Grand potential of free fermions on a three-dimensional net with coordination 2, 3, 4 and 5 at T = 1

The infinite net has sites A to E in each cell (r₁,r₂,r₃). The bonds are A–B, A–B(1,0,0), A–C(0,0,−1), A–D, A–D(0,0,−1), B–C, B–C(−1,0,0), C–E(0,−1,0), D–E and their translates, where a bare letter means cell 0. Spinless fermions hop with the one-particle matrix h, whose elements are −1 on every bond, at zero chemical potential. With Boltzmann's constant 1, bound W = −T ln 2 − Ω, where Ω is the grand potential per site.

Bounds are rounded outwards (lower ones down, upper ones up), and the gaps between them come from the printed numbers. The factor by which the site weights grow is rounded up to a multiple of 1/2.

Over h's eigenvalues ε, Ω = ⟨ε⟩/2 − T⟨ln 2cosh(ε/2T)⟩. So W is the mean of g(x) = ln cosh((1/2)√x) over the spectrum of x = h². As a sum of T ln(1 + x/ν²) over Matsubara frequencies ν, g has derivatives of alternating sign. The absolute entries of h map the site weights (5, 5, 4, 3, 2) to (20, 18, 17, 12, 7), at most 9/2 times as much, so x ≤ 81/4.

Summing the squares in a row of hᵏ gives the diagonal of h²ᵏ.
At A, h²: 5×1² = 5; h⁴: 5² + 2² + 11×1² = 40; h⁶: 2×9² + 8² + 2×7² + 7×2² + 21×1² = 373; h⁸: 40² + 22² + 2×15² + 4×13² + 2×11² + 9² + 2×8² + 4×3² + 18×2² + 40×1² = 3809.
At B, h²: 4×1² = 4; h⁴: 4² + 2×2² + 10×1² = 34; h⁶: 2×9² + 2×8² + 6×2² + 20×1² = 334; h⁸: 34² + 2×21² + 4×13² + 4×11² + 2×9² + 2×4² + 8×3² + 8×2² + 34×1² = 3530.
At C, h²: 4×1² = 4; h⁴: 4² + 2² + 9×1² = 29; h⁶: 3×8² + 5² + 8×2² + 16×1² = 265; h⁸: 29² + 22² + 6×13² + 2×10² + 7² + 4×3² + 15×2² + 36×1² = 2720.
At D, h²: 3×1² = 3; h⁴: 3² + 9×1² = 18; h⁶: 2×7² + 4² + 2×2² + 21×1² = 143; h⁸: 18² + 4×11² + 2×10² + 2×9² + 7² + 17×2² + 36×1² = 1323.
At E, h²: 2×1² = 2; h⁴: 2² + 5×1² = 9; h⁶: 5² + 4² + 2² + 16×1² = 61; h⁸: 4×9² + 2×8² + 10×2² + 32×1² = 524.

For k = 0, 1, …, the moments mₖ = ⟨xᵏ⟩ begin 1, 18/5, 26, 1176/5, 11906/5, 129318/5, 295352, 17522334/5. The means of (81/4 − x)xᵏ begin 333/20, 469/10, 2913/10, 11908/5, 223557/10, 2283859/10.

A Gauss, Radau or Lobatto rule replaces the spectrum by a few weighted nodes with the same moments up to order K, fixing none, one or both ends of x's range as nodes. The others are the roots of a polynomial that is orthogonal under the weight which vanishes at those ends. The rule integrates a Hermite interpolant of g, whose remainder has one sign, so rules with a node at 0 give lower bounds and the others upper bounds.
K = 1: Lobatto gives (37/45) g(0) + (8/45) g(81/4), so W ≥ 0.278.
   Gauss gives g(18/5), so W ≤ 0.396.
K = 2: Radau gives (163/325) g(0) + (162/325) g(65/9), so W ≥ 0.357.
   Radau gives 0.9551 g(938/333) + 0.04492 g(81/4) ≈ 0.3029 + 0.0704, so W ≤ 0.374.
K = 3: Lobatto gives 0.4493 g(0) + 0.537863 g(2913/469) + 0.012804 g(81/4) ≈ 0 + 0.34017 + 0.02008, so W ≥ 0.3602.
   Gauss, from the roots of 163x² − 1770x + 2134, gives 0.72597 g(1.3814) + 0.27403 g(9.4775) ≈ 0.11874 + 0.24420, so W ≤ 0.3630.
K = 4: Radau, from the roots of 1067x² − 15357x + 41201, gives 0.3315 g(0) + 0.5010543 g(3.566812) + 0.1674537 g(10.82588) ≈ 0 + 0.196429 + 0.165537, so W ≥ 0.36196.
   Radau, from the roots of 530107x² − 5198334x + 5368270, gives 0.68047 g(1.1730) + 0.31581 g(8.6332) + 0.0037202 g(81/4) ≈ 0.09525 + 0.26136 + 0.00583, so W ≤ 0.36244.
K = 5: Lobatto, from the roots of 536827x² − 7094445x + 16803937, gives 0.3040 g(0) + 0.4918785 g(3.092060) + 0.20293666 g(10.123454) + 0.0012179 g(81/4) ≈ 0 + 0.1697211 + 0.1904351 + 0.0019095, so W ≥ 0.362065.
   Gauss, from the roots of 1751x³ − 32241x² + 144053x − 92160, gives 0.559290 g(0.765448) + 0.3391817 g(5.807536) + 0.101528 g(11.8399) ≈ 0.0518890 + 0.2027670 + 0.1075023, so W ≤ 0.362159.

Gaps are relative to the last row's midpoint, W ≈ 0.362.
K | W ≥ | W ≤ | gap/W
6 | 0.362120 | 0.362140 | 0.0055%
7 | 0.3621239 | 0.3621276 | 0.0010%
8 | 0.36212597 | 0.36212676 | 0.00022%
9 | 0.36212611 | 0.36212628 | 4.7×10⁻⁵%
These rules and 14 exact moments took 0.7 s. The high-temperature series begins 9/20 − 13/96 + 49/600 − 101201/1612800 ≈ 0.3335. At K = 8, knowing only x ≤ 81/2 gives W ≤ 0.36212710, and having no ceiling W ≤ 0.36212757, which multiply the gap by 1.4 and 2.0.

Now reverse the hopping's sign on the B–C(−1,0,0) and D–E bonds.
At A, h²: 5×1² = 5; h⁴: 5² + 11×1² = 36; h⁶: 8² + 4×7² + 21×1² = 281.
At B, h²: 4×1² = 4; h⁴: 4² + 10×1² = 26; h⁶: 2×7² + 2×6² + 20×1² = 190.
At C, h²: 4×1² = 4; h⁴: 4² + 9×1² = 25; h⁶: 8² + 2×6² + 5² + 16×1² = 177.
At D, h²: 3×1² = 3; h⁴: 3² + 9×1² = 18; h⁶: 2×7² + 4² + 21×1² = 135.
At E, h²: 2×1² = 2; h⁴: 2² + 5×1² = 9; h⁶: 5² + 4² + 16×1² = 57.
The moments become 1, 18/5, 114/5, 168, 6626/5, 54398/5, …, first differing at m₂. With the same K for both models, it takes K = 3 to prove that this lowers Ω, by W ≥ 0.3670 against the old bound, W ≤ 0.3630.